A sum of squares for two coupled anharmonic coordinates

(a) A particle in two dimensions has H = −∇² + V with V = x⁴/2 − x²y² + y⁴/2 − x²/4 + y² (ħ²/2m = 1). E₀ is its lowest energy. Enclose E₀ between a sum of squares and a Gaussian.
(b) As in (a), with V = x⁴/2 − x²y² + 2y⁴ − x²/4 + y².
(c) As in (a), with V = x⁴/2 − x²y² + 4y⁴ − x²/4 + y².

Bounds are rounded outwards (lower ones down, upper ones up). Gaps and percentages come from the rounded numbers as printed.

(a) For any real vector field W, H = ΣAᵢ†Aᵢ + U with Aᵢ = ∂ᵢ + Wᵢ and U = V + div W − |W|². So E₀ ≥ min U.

W = (3x/5, 3y/5) has div W = 6/5 and |W|² = 9x²/25 + 9y²/25, so
  U = x⁴/2 − x²y² + y⁴/2 − 61x²/100 + 16y²/25 + 6/5
    = (1/2)(x² − y² − 61/100)² + 3y²/100 + 20279/20000
and E₀ ≥ 20279/20000 > 1.01.

Upper bound. Let ψ² be Gaussian with variances (α, β) and mean 0, so that its kinetic energy is 1/(4α) + 1/(4β). Here ⟨V⟩ = 3α²/2 − αβ + 3β²/2 − α/4 + β. With α = 3/5 and β = 2/5, E₀ ≤ (5/12 + 5/8) + (27/50 − 6/25 + 6/25 − 3/20 + 2/5) = 1099/600 < 1.84.

So 1.01 ≤ E₀ ≤ 1.84, a gap of 47% of the zero-point energy (1.78). Numerically (uncertified) E₀ ≈ 1.745. On the same scale the lower bound misses it by 41%, and the upper by 5.3%.

(b) W = (2x/3, 2y/3) has div W = 4/3 and |W|² = 4x²/9 + 4y²/9, so
  U = x⁴/2 − x²y² + 2y⁴ − 25x²/36 + 5y²/9 + 4/3
    = (1/2)(x² − 3y²/2 − 25/36)² + (7/8)(y² − 5/18)² + x²y²/2 + 83/81
and E₀ ≥ 83/81 > 1.02.

W = (2x/3, 4y/3) has div W = 2 and |W|² = 4x²/9 + 16y²/9, so
  U = x⁴/2 − x²y² + 2y⁴ − 25x²/36 − 7y²/9 + 2
    = (1/2)(x² − y² − 25/36)² + (3/2)(y² − 53/108)² + 2717/1944
and E₀ ≥ 2717/1944 > 1.39.

Upper bound. Here ⟨V⟩ = 3α²/2 − αβ + 6β² − α/4 + β. With α = 1/2 and β = 1/4, E₀ ≤ (1/2 + 1) + (3/8 − 1/8 + 3/8 − 1/8 + 1/4) = 9/4 = 2.25.

So 1.39 ≤ E₀ ≤ 2.25, a gap of 39% of the zero-point energy (2.22). Numerically (uncertified) E₀ ≈ 2.188. On the same scale the lower bounds 1.02 and 1.39 miss it by 53% and 36%, and the upper by 2.8%.

(c) W = (x, y) has div W = 2 and |W|² = x² + y², so
  U = x⁴/2 − x²y² + 4y⁴ − 5x²/4 + 2
    = (1/2)(x² − y² − 5/4)² + (7/2)(y² − 5/28)² + 31/28
and E₀ ≥ 31/28 > 1.10.

W = (x/2, 3y/2) has div W = 2 and |W|² = x²/4 + 9y²/4, so
  U = x⁴/2 − x²y² + 4y⁴ − x²/2 − 5y²/4 + 2
    = (1/2)(x² − y² − 1/2)² + (7/2)(y² − 1/4)² + 53/32
and E₀ ≥ 53/32 > 1.65.

Upper bound. Here ⟨V⟩ = 3α²/2 − αβ + 12β² − α/4 + β. With α = 1/2 and β = 1/4, E₀ ≤ (1/2 + 1) + (3/8 − 1/8 + 3/4 − 1/8 + 1/4) = 21/8 < 2.63.

So 1.65 ≤ E₀ ≤ 2.63, a gap of 39% of the zero-point energy (2.54). Numerically (uncertified) E₀ ≈ 2.513. On the same scale the lower bounds 1.10 and 1.65 miss it by 56% and 34%, and the upper by 4.6%.